Enclosing the natural occupation numbers of H₂CPH

H₂CPH has a symmetric H₂C–P unit in the yz plane, with z pointing from C to P, and H′ turned about z by τ from the +y side. It has C–H = 1.10 Å, C–P = 1.67 Å, P–H′ = 1.44 Å, ∠HCP = 122°, ∠CPH′ = 97° and τ = 0°. Ĥ is the Coulomb Hamiltonian of 8 electrons (16 more are frozen) in 8 orbitals: 8a′² 9a′² 10a′² 2a″² of Hartree–Fock (RHF) in cc-pVDZ, and the lowest 4 of the 5 virtual combinations closest to the STO-3G space. Its rounded integrals define a finite-basis problem, not the continuum one. Energies are in mEh, with totals counted from E(RHF) = −380.309 Eh. The Fock levels are 8a′ −607 (49% on C), 9a′ −519 (34% on C), 10a′ −393 (75% on P), 2a″ −359, 3a″ 185, 11a′ 402 (52% on P), 12a′ 544 (39% on C) and 13a′ 641 (46% on C). Percentages are uncertified weights of orbitals on sets of like atoms and, below, of vectors in excitations i → a of the RHF determinant (only the largest are listed).

ψ is the lowest of 924 ¹A′ states (in Cs), and n₁ ≥ … ≥ n₈ are the eigenvalues of its spin-summed one-electron density matrix. Given sharp floors L under its energy and β under the next level, bound them from the energies E and occupations of trial states φ: configuration interaction truncated by excitation rank. Bounds are rounded outwards. Widths are taken from the printed bounds; other table entries, intermediate steps and diagnostics use unrounded values.

As an exception, sums of occupations come from their rounded bounds. The margin (±) from Weyl's inequality is rounded up.

The second ¹A′ level (90% 2a″ → 3a″), rounded down, is β = 304. A verified Cholesky factorization of Ĥ − β plus a rank-one term proves that only ψ lies below it (this step needs the whole matrix, and is not timed below). A converged Temple bound gives L ≈ −56.185. By Eckart, the angle between φ and ψ has sin²θ ≤ (E − L)/(β − L). Half of any orbital's occupation is a probability, sin²α, and no measurement separates two states by more than their angle, so α moves by at most θ. By min–max this holds for each n_k.

CISD lies 1.8638 above L, so θ ≤ arcsin √(1.8638/360.185) ≈ 0.07200. Its n₅ = 0.0673 has α = 0.1845, so ψ's lies between 2 sin²(0.1845 − θ) and 2 sin²(0.1845 + θ), in [0.025, 0.129]. Its n₄ = 1.9341 has α = 1.3883, so ψ's lies between 2 sin²(1.3883 − θ) and 2 sin²(1.3883 + θ), in [1.873, 1.976]. Weyl's inequality with the trace distance gives only n₅ = 0.0673 ± 0.144, which does not even prove it positive. The last column divides by the uncertified true n₅ = 0.0732.
φ | dimension | ms to find φ | E − L | θ ≤ | true θ (uncertified) | n₄ of φ | of ψ | n₅ of φ | of ψ | width/n₅
RHF | 1 | <0.1 | 56.2 | 0.407 | 0.24 | 2 | [1.688, 2] | 0 | [0, 0.312] | 4.3
CISD | 87 | 0.3 | 1.86 | 0.0720 | 0.031 | 1.9341 | [1.873, 1.976] | 0.0673 | [0.025, 0.129] | 1.4
CISDT | 299 | 2 | 1.59 | 0.0666 | 0.029 | 1.9338 | [1.878, 1.974] | 0.0678 | [0.028, 0.125] | 1.3
CISDTQ | 625 | 14 | 0.0189 | 0.00724 | 0.0025 | 1.9286 | [1.923, 1.934] | 0.0731 | [0.067, 0.079] | 0.16
CISDTQ5 | 837 | 35 | 0.0117 | 0.00571 | 0.0019 | 1.9286 | [1.9242, 1.9328] | 0.0731 | [0.0688, 0.0775] | 0.12
CISDTQ56 | 913 | 48 | 4.21×10⁻⁵ | 0.000342 | 9.7×10⁻⁵ | 1.9285 | [1.92829, 1.92881] | 0.0732 | [0.07289, 0.07341] | 0.0071

With CISDTQ56's θ ≤ 0.000342:
occupation | φ's natural orbital | in φ | α | in ψ
n₁ | 85% 8a′ | 1.99462 | 1.51892 | [1.99455, 1.99470]
n₂ | 100% 10a′ | 1.98495 | 1.48395 | [1.98483, 1.98508]
n₃ | 85% 9a′ | 1.98050 | 1.47189 | [1.98036, 1.98064]
n₄ | 100% 2a″ | 1.92855 | 1.38064 | [1.92829, 1.92881]
n₅ | 100% 3a″ | 0.07315 | 0.19243 | [0.07289, 0.07341]
n₆ | 76% 11a′ | 0.02000 | 0.10018 | [0.01986, 0.02014]
n₇ | 43% 12a′ | 0.01259 | 0.07941 | [0.01247, 0.01270]
n₈ | 50% 13a′ | 0.00564 | 0.05311 | [0.00556, 0.00571]

The weak occupations, from n₅ on, add up to [0.1107, 0.1120], while 8 less the others gives [0.1107, 0.1120]. Between 0.02 and 1.98, a common rule for choosing active orbitals, lie n₄ to n₅, and n₆ remains undecided. Lowering L by 0.1 would widen n₅ to [0.061, 0.087], by 1 to [0.038, 0.118] and by 10 to [0.001, 0.245].

Varying C–H, with new orbitals, CISDTQ56 gives:
C–H | E − L | β − L | θ ≤ | n₄ of φ | of ψ | n₅ of φ | of ψ
1.00 Å | 3.37×10⁻⁵ | 359 | 0.000307 | 1.9286 (2a″) | [1.92841, 1.92887] | 0.0732 (3a″) | [0.07296, 0.07343]
1.10 Å | 4.21×10⁻⁵ | 360 | 0.000342 | 1.9285 (2a″) | [1.92829, 1.92881] | 0.0732 (3a″) | [0.07289, 0.07341]
1.30 Å | 0.000132 | 375 | 0.000594 | 1.9223 (2a″) | [1.92185, 1.92278] | 0.0794 (3a″) | [0.07895, 0.07989]
1.50 Å | 0.000574 | 355 | 0.00128 | 1.9195 (2a″) | [1.9184, 1.9205] | 0.0820 (3a″) | [0.0809, 0.0830]
1.80 Å | 0.00278 | 243 | 0.00339 | 1.8743 (10a′) | [1.8710, 1.8776] | 0.1150 (11a′) | [0.1119, 0.1183]